Extinction rate of a population with infection, one-way infection, pair annihilation and death by crowding

Each site of an infinite chain is empty (0) or holds a particle (1). Strings of adjacent sites change as follows:
1 → 0 at rate 1
10 → 11 and 01 → 11 at rate 0.5 each
10 → 11 at rate 1
11 → 00 at rate 2
111 → 101 at rate 0.75
Bound the gap α above the empty state: the supremum of the rates at which the mean particle number decays exponentially from every finite start.

Bounds are rounded outwards (lower ones down, upper ones up). The percentage width comes from the printed bounds.

Let [w] count the occurrences of a pattern w, with * for any site, and let a prime denote the expected rate of change. Empty sites can be eliminated, as in [10] = [1] − [11]. Then
[1]′ = [1] − 6[11] − 0.75[111]
[11]′ = 2[1] − 6[11] + 2[1*1] − 7.5[111]
[111]′ = 2[11] + 2[1*1] − 11.75[111] + 1.5[1*11] + 0.5[11*1] − 7.5[1111]

Lower bounds. These equations need not close. It is enough to find a combination F, at least a multiple of the particle number, with F′ ≤ −γF in every finite configuration; then α ≥ γ.
- F = [1] has F′ = [1] − 6[11] − 0.75[111]. On the configurations 1, 11, 101, 111, 1001, 1011, 1101, 1111, −F′/F is −1.00, 2.00, −1.00, 3.25, −1.00, 1.00, 1.00, 3.88. In general −F′ + F = 6[11] + 0.75[111] ≥ 0, which does not show decay.
- F = 12[1] − 7[11] = 5[1] + 7[01] has F′ = −2[1] − 30[11] − 14[1*1] + 43.5[111]. On the configurations 1, 11, 101, 111, 1001, 1011, 1101, 1111, −F′/F is 0.17, 2.00, 0.75, 1.66, 0.17, 1.72, 1.72, 1.44. In general −F′ − 0.16F = 0.08[1] + 1.62[11] + 29.5[011] + 14[101] ≥ 0, so α ≥ 0.16.
- F = 30[1] − 29[11] + 15[111] = 15.5[1] + 14.5[010] + 0.5[111] has F′ = −28[1] + 24[11] − 28[1*1] + 18.75[111] + 22.5[1*11] + 7.5[11*1] − 112.5[1111]. On the configurations 1, 11, 101, 111, 1001, 1011, 1101, 1111, −F′/F is 0.93, 1.03, 1.40, 0.96, 0.93, 1.07, 1.32, 2.24. In general −F′ − 0.92F = 0.01[01] + 0.39[010] + 2[0011] + 7.5[0101] + 1.47[0110] + 20.5[1010] + 81.03[1111] ≥ 0, so α ≥ 0.92.

Upper bounds. Ending the process once its particles span more than 3 sites only speeds the decay. The shapes 1, 11, 101, 111 then have the generator G = [[−3,2,0,0], [2,−6,0,2], [2,0,−6,2], [4,2,1.75,−9.75]]. The vector f = (24, 19, 19, 20) has −Gf = (34, 26, 26, 27.75) ≤ 1.42f, so α ≤ 1.42. Widths 2, 4, 6, 9, 12 with f optimized give 2.00, 1.22, 1.098, 1.0664, 1.06275 (the last in 4 s).

An F with F′ ≥ −γF likewise gives α ≤ γ. Linear programs over the patterns up to each length, verified in integers, give:
length | α ≥ | α ≤ | seconds
1 | fails (≈ −1.0) | 5.75 | 0.2
2 | 0.194 | 2.60 | 0.2
3 | 0.930 | 1.80 | 0.2
4 | 1.033 | 1.30 | 0.2
5 | 1.0582 | 1.150 | 0.4
6 | 1.0614 | 1.099 | 0.7
8 | 1.06227 | 1.0698 | 9.8

So 1.06227 ≤ α ≤ 1.06275, a width of 0.045% of the upper bound. Of the lengths tried, 2 is the first to prove exponential extinction.